Sharing out the kinetic energy in H₉⁸⁺ as a capped square antiprism

Nuclei 1–4 (charge 1) are at height z = 0.6, 1.05 from the z axis, at azimuths 0°, 90°, 180° and 270°; nuclei 5–8 (charge 1) are at height z = −0.6, 1.05 from the z axis, at azimuths 45°, 135°, 225° and 315°; nucleus 9 (charge 1) is at (0,0,2.4). They are held fixed. An electron in ℝ³, at distances r₁, …, r₉ from them, has H = −½Δ − 1/r₁ − … − 1/r₉ in atomic units. How well do fragments of fewer than 9 nuclei bound its ground energy E from below?

Bounds are rounded outwards (lower ones down, upper ones up). Gaps, and the percentages of them closed, come from the printed bounds.

The point group C₄v makes the sites within {1–4} and {5–8} equivalent. The distances are
site | to 1–4 | to 5–8 | to 9
1 | 1.48 (×2), 2.1 | 1.44 (×2), 2.28 (×2) | 2.08
5 | 1.44 (×2), 2.28 (×2) | 1.48 (×2), 2.1 | 3.18
9 | 2.08 (×4) | 3.18 (×4) | –

If H is an average of Hamiltonians with charges on fewer sites, E is at least the average of their ground energies, since H's ground state is a trial state for each of these fragments. If each fragment's weight is shared among its images under C₄v, it's enough to match the total charges 4 on {1–4}, 4 on {5–8} and 1 on {9}. Single atoms do best with charge 9 each and the weights 4/9, 4/9 and 1/9, which gives E ≥ −40.5. For more sites, a search with linear programs picks weights, and charges in steps of 0.5. Beyond pairs it skips some sets of sites, favouring the most spread out. Pairs are certified in spheroidal coordinates, larger fragments by Birman–Schwinger.

With nearest-neighbour pairs:
−½Δ − 3.5/r₁ − 5/r₅ (sites 1.44 apart) ≥ −14.94, weight 2/5
−½Δ − 4/r₁ − 5/r₅ ≥ −15.29, weight 2/5
−½Δ − 5/r₁ − 5/r₉ (sites 2.08 apart) ≥ −14.92, weight 1/5
The charges add up: (2/5)(3.5) + (2/5)(4) + (1/5)(5) = 4 on {1–4}; (2/5)(5) + (2/5)(5) = 4 on {5–8}; (1/5)(5) = 1 on {9}. So E ≥ −(2/5)(14.94) − (2/5)(15.29) − (1/5)(14.92) ≥ −15.08.

With all pairs:
−½Δ − 4.5/r₁ − 4.5/r₃ (sites 2.1 apart) ≥ −12.29, weight 1/9
−½Δ − 4.5/r₁ − 4.5/r₆ (sites 2.28 apart) ≥ −12.11, weight 2/3
−½Δ − 4.5/r₅ − 4.5/r₉ (sites 3.18 apart) ≥ −11.55, weight 2/9
The charges add up: (1/9)(9) + (2/3)(4.5) = 4 on {1–4}; (2/3)(4.5) + (2/9)(4.5) = 4 on {5–8}; (2/9)(4.5) = 1 on {9}. So E ≥ −(1/9)(12.29) − (2/3)(12.11) − (2/9)(11.55) ≥ −12.01.

With triples:
−½Δ − 3/r₁ − 3/r₂ − 3/r₇ (sites 1.48, 2.28, 2.28 apart) ≥ −8.21, weight 2/3
−½Δ − 3/r₅ − 3/r₇ − 3/r₉ (sites 2.1, 3.18, 3.18 apart) ≥ −7.02, weight 1/3
The charges add up: (2/3)(6) = 4 on {1–4}; (2/3)(3) + (1/3)(6) = 4 on {5–8}; (1/3)(3) = 1 on {9}. So E ≥ −(2/3)(8.21) − (1/3)(7.02) ≥ −7.82.

With quadruples:
−½Δ − 3/r₁ − 3/r₂ − 3/r₇ (sites 1.48, 2.28, 2.28 apart) ≥ −8.21, weight 9/23
−½Δ − 2/r₁ − 2/r₂ − 2.5/r₇ − 0.5/r₉ (sites 1.48, 2.28, 2.08, 2.28, 2.08, 3.18 apart) ≥ −5.21, weight 2/23
−½Δ − 2.5/r₁ − 2.5/r₆ − 2.5/r₇ − 1.5/r₉ (sites 2.28, 2.28, 2.08, 1.48, 3.18, 3.18 apart) ≥ −6.82, weight 4/23
−½Δ − 2.5/r₁ − 2.5/r₆ − 2.5/r₇ − 2/r₉ ≥ −6.99, weight 8/23
The charges add up: (9/23)(6) + (2/23)(4) + (4/23)(2.5) + (8/23)(2.5) = 4 on {1–4}; (9/23)(3) + (2/23)(2.5) + (4/23)(5) + (8/23)(5) = 4 on {5–8}; (2/23)(0.5) + (4/23)(1.5) + (8/23)(2) = 1 on {9}. So E ≥ −(9/23)(8.21) − (2/23)(5.21) − (4/23)(6.82) − (8/23)(6.99) ≥ −7.29.

All 9 nuclei together, with 13 Sturmian shells each, give −5.7962 ≤ E ≤ −5.7927 in 2.4 s. Gaps are measured from −5.7927.
fragments | site sets tried | lower | gap/(−E) | previous gap closed | added time
atoms | 3 | −40.5 | 599% | – | –
nearest-neighbour pairs | 2 | −15.08 | 160% | 73% | 0.3 s
all pairs | 8 | −12.01 | 107% | 33% | 0.2 s
triples | 8 | −7.82 | 35% | 67% | 9.5 s
quadruples | 6 | −7.29 | 26% | 26% | 33 s

By weight, the chosen pairs are 2.46 apart, against 1.97 over all 36 pairs. Searching again without one pair and its equivalents takes −12.01 to −12.18 for {5,9}, −12.13 for {1,6} and −12.07 for {1,3}. The pair bound lets each fragment choose its own state, with these uncertified moments:
state | ⟨−½Δ⟩ | ⟨1/r⟩ at 1–4 | ⟨1/r⟩ at 5–8 | ⟨1/r⟩ at 9
{1,3}, charges 4.5, 4.5 | 10.0 | 2.48 | – | –
{1,6}, charges 4.5, 4.5 | 10.1 | 2.46 | 2.46 | –
{5,9}, charges 4.5, 4.5 | 10.1 | – | 2.41 | 2.41
all 9 | 0.94 | 0.814 | 0.762 | 0.431
On average they pay 10.1 of kinetic energy for 22.1 of attraction, where the real state pays 0.94 for 6.7.

The nuclei repel by at least 19.51, so the −15.08 from nearest-neighbour pairs, unlike the atoms' bound, puts this geometry above −0.5, the energy of hydrogen and 8 distant bare nuclei.